Two strictly correlated electrons in a Gaussian cloud with a dome-shaped core

In continuous three-dimensional space, two electrons have a density ρ that is the sum of a part ∝ (1 − r²/4) for r < 2, holding 0.5, and a part ∝ exp(−r²/25), holding 1.5. Pairs at distance d repel with w = exp(−d/5)/d. V is the least mean repulsion of any plan, a joint distribution of the two positions with density ρ.

Bounds on the repulsion are rounded outwards (lower ones down, upper ones up). Gaps come from the printed numbers.

The distance is at most r₁ + r₂, with equality on opposite sides of the centre. Its mean is therefore at most ∫rρ ≈ 0.5·1.25 + 1.5·5.642 = 9.088, and as w is falling and convex, V ≥ w(∫rρ) ≥ 0.0178. Convexity also makes it best to match small radii with large ones, since swapping partners brings two distances closer together whenever one pair has both larger radii. With N(r) the mean number within r, the optimal plan has N(r₁) = t and N(r₂) = 2 − t, for t uniform in (0, 1). The two radii meet at r = 4.43.

To bound its energy, cut t into K equal slices. Since w is convex, a pair's mean repulsion in a slice is at least w at its mean distance (Jensen), and at most the chord of w there, drawn across all distances that the positions' ranges allow (w at the least, if they are unbounded). For K = 5, with the chords from unrounded radii:
t | inner radius | outer radius | mean distance | repulsion ≥ | ≤
0 to 0.2 | 0 to 1.14 | 8.36 to ∞ | 0.834 + 9.81 | 0.0111 | 0.0225
0.2 to 0.4 | 1.14 to 1.54 | 7.03 to 8.36 | 1.35 + 7.64 | 0.0184 | 0.0192
0.4 to 0.6 | 1.54 to 2.33 | 6.07 to 7.03 | 1.80 + 6.53 | 0.0226 | 0.0236
0.6 to 0.8 | 2.33 to 3.54 | 5.24 to 6.07 | 2.99 + 5.65 | 0.0205 | 0.0219
0.8 to 1 | 3.54 to 4.43 | 4.43 to 5.24 | 4.00 + 4.83 | 0.0193 | 0.0202

Averaging over the slices, with the last upper bound standing for V in gap/V:
K | V ≥ | V ≤ | gap/V | time
1 | 0.0178 | 0.0932 | 406% | <0.01 s
2 | 0.0180 | 0.0349 | 91% | <0.01 s
5 | 0.01838 | 0.02148 | 17% | 0.01 s
20 | 0.018542 | 0.018838 | 1.6% | 0.02 s
100 | 0.0185575 | 0.0185820 | 0.13% | 0.1 s
500 | 0.01855901 | 0.01856144 | 0.013% | 0.5 s

The dual certificate is the Kantorovich potential u, with u′(r) = w′(r + f), where f is the partner's radius, and u(∞) = 0. Then u(r₁) + u(r₂) − w(d) is greatest on the plan, where it equals 0.0675, so V = ∫ρu − 0.0675. Uncertified values:
r | N(r) | f | w(r + f) | u(r) | u(f)
0.4 | 0.010 | 12.3 | 0.0062 | 0.0671 | 0.0066
0.69 | 0.051 | 10.4 | 0.0098 | 0.0664 | 0.0108
1 | 0.142 | 8.93 | 0.0138 | 0.0654 | 0.0159
1.3 | 0.275 | 7.78 | 0.0179 | 0.0639 | 0.0215
1.6 | 0.429 | 6.875 | 0.0217 | 0.0620 | 0.0271
2.3 | 0.597 | 6.08 | 0.0223 | 0.0569 | 0.0329
3.3 | 0.751 | 5.43 | 0.0200 | 0.0502 | 0.0372
4 | 0.899 | 4.84 | 0.0193 | 0.0459 | 0.0409
4.6 | 1.042 | 4.25 | 0.0192 | 0.0423 | 0.0444
5.6 | 1.289 | 3.08 | 0.0203 | 0.0362 | 0.0516
7 | 1.595 | 1.553 | 0.0211 | 0.0263 | 0.0624
8.8 | 1.846 | 1.03 | 0.0142 | 0.0165 | 0.0652